Casimir inequalities for a spin-(½, 2, 2, ½, 3/2) Heisenberg strip with five sites and two triangles per cell

Each cell n ∈ ℤ has spins aₙ, bₙ, cₙ, dₙ and fₙ of lengths ½, 2, 2, ½ and 3/2 (ħ = 1), and

H = Σₙ [2 (aₙ·bₙ + aₙ·cₙ + bₙ·dₙ + cₙ·dₙ) + bₙ·cₙ + cₙ·fₙ + fₙ·bₙ₊₁].

Bound the ground-state energy per cell, e, in exact rationals by adding angular momenta.

Bounds and percentage ranges are rounded outwards (lower ends down, upper ends up). The gap and percentages come from the printed bounds.

Averaged over n, let x = ⟨aₙ·bₙ + aₙ·cₙ + bₙ·dₙ + cₙ·dₙ⟩/4, y = ⟨bₙ·cₙ⟩ and z = ⟨cₙ·fₙ + fₙ·bₙ₊₁⟩/2, so that e = 8x + y + 2z. A block here is two groups of spins, with one coupling inside each and one between them. The pairs in a group of total length A add up to [A(A + 1) − Σs(s + 1)]/2, and groups of lengths A ≥ B have a scalar product in [−B(A + 1), AB]. A block's lowest level, averaged over its images under the lattice's symmetries, is a linear inequality on the means, and a linear program combines these.

Single bonds give x ≥ −3/2, y ≥ −6 and z ≥ −9/2, so e ≥ −12 − 6 − 9 = −27.

Blocks of three spins:
- With b₁ + c₁ of length 0, 1, 2, 3 or 4, 4 a₁·(b₁ + c₁) + b₁·c₁ is at least −6, −9, −9, −8 or −6, so 8x + y ≥ −9 (the last optimum had −18).
- f₁·(c₁ + b₂) ≥ −3/2×(4 + 1), so z ≥ −15/4 (was −9/2).
Then e = (8x + y) + 2z ≥ −9 − 15/2 = −33/2 = −16.5. An optimal point is x = −1/2, y = −5, z = −15/4. Such blocks of four, five or six gain nothing in x, y and z alone.

All two-group blocks of up to six among seven consecutive spins (ordered a₁, b₁, c₁, d₁, f₁, a₂, …), with 15 unknowns, stay at −33/2.

From above, take products of blocks in which two groups at full length are coupled to their least total spin. The projection theorem gives the moments, and a bond between blocks has their product. Periods of 1 and 2 cells were searched.
- Single spins, repeated every cell: point a₁, d₁, f₁ up and b₁, c₁ down. Then x = −1, y = 4 and z = −3, so e ≤ −10.
- Pairs, repeated every two cells: couple b₁ with a₁ to total spin 3/2, pointing up, so that ⟨a₁·b₁⟩ = −3/2, ⟨bᶻ₁⟩ = 9/5 and ⟨aᶻ₁⟩ = −3/10; likewise c₁ with d₁, pointing down; likewise b₂ with a₂, pointing down; likewise c₂ with d₂, pointing up; point f₁ up and f₂ down. Then x = (−4×3/2 + 4×27/50)/8 = −12/25, y = −81/25 and z = −27/10, so e ≤ −312/25 = −12.48.
- Up to five spins, repeated every two cells: couple c₁ + b₂ (spin 4) with d₁ + f₁ + a₂ (spin 5/2) to total spin 3/2, pointing down, so that, for example, ⟨c₁·f₁⟩ = −15/4, ⟨c₁·d₁⟩ = −5/4, ⟨cᶻ₁⟩ = −3/2, ⟨fᶻ₁⟩ = 9/10 and ⟨dᶻ₁⟩ = 3/10; likewise c₂ + b₃ with d₂ + f₂ + a₃, pointing up. Then x = (−4×5/4 + 4×9/20)/8 = −2/5, y = −9/4 and z = −15/4, so e ≤ −259/20 = −12.95.

Numerically, weighted clusters of 7 spins certify e ≥ −16.005 (0.08 s for the best cluster tried), and a matrix-product state of bond dimension 32 certifies e ≤ −15.625 (2 s). The gap between the rational bounds −33/2 and −259/20 is 3.55, about 23% of |e| ≈ 15.625. By the numerical bounds, the rational lower bound's own error is 13 to 25% of that gap.

The matrix-product state has x = −0.7307, y = −2.6673 and z = −3.5561 (uncertified). Its excess over −33/2, which includes its own error, is the sum of each inequality's slack times its multiplier:

inequality | slack | multiplier | product
8x + y ≥ −9 | 0.4871 | 1 | 0.4871
z ≥ −15/4 | 0.1939 | 2 | 0.3878

These products, from the rounded means, add up to 0.8749.

With coupling J on the y and z bonds, e = 8x + Jy + 2Jz. Other blocks then matter too:
- a₁·(b₁ + c₁) ≥ −½×(4 + 1), so x ≥ −5/4.
- With b₁ + c₁ of length 0, 1, 2, 3 or 4, 8 a₁·(b₁ + c₁) + b₁·c₁ is at least −6, −13, −15, −16 or −16, so 16x + y ≥ −16.
- With b₁ + c₁ of length 0, 1, 2, 3 or 4, 6 a₁·(b₁ + c₁) + b₁·c₁ is at least −6, −11, −12, −12 or −11, so 12x + y ≥ −12.
- (a₁ + b₁ + c₁)² ≥ 3/4 (spin ½ or more) puts its three pairs' sum at or above (3/4 − 3/4 − 2×6)/2, so 2x + y ≥ −6.
- c₁·(b₁ + f₁) ≥ −2×(7/2 + 1), so y + z ≥ −9.

J | optimal x, y, z | e ≥
0 to 1/2 | −5/4, 4, −15/4 | −10 − (7/2)J
1/2 to 2/3 | −1, 0, −15/4 | −8 − (15/2)J
2/3 to 1 | −3/4, −3, −15/4 | −6 − (21/2)J
1 to 4 | −1/2, −5, −15/4 | −4 − (25/2)J
4 to 8 | −3/8, −21/4, −15/4 | −3 − (51/4)J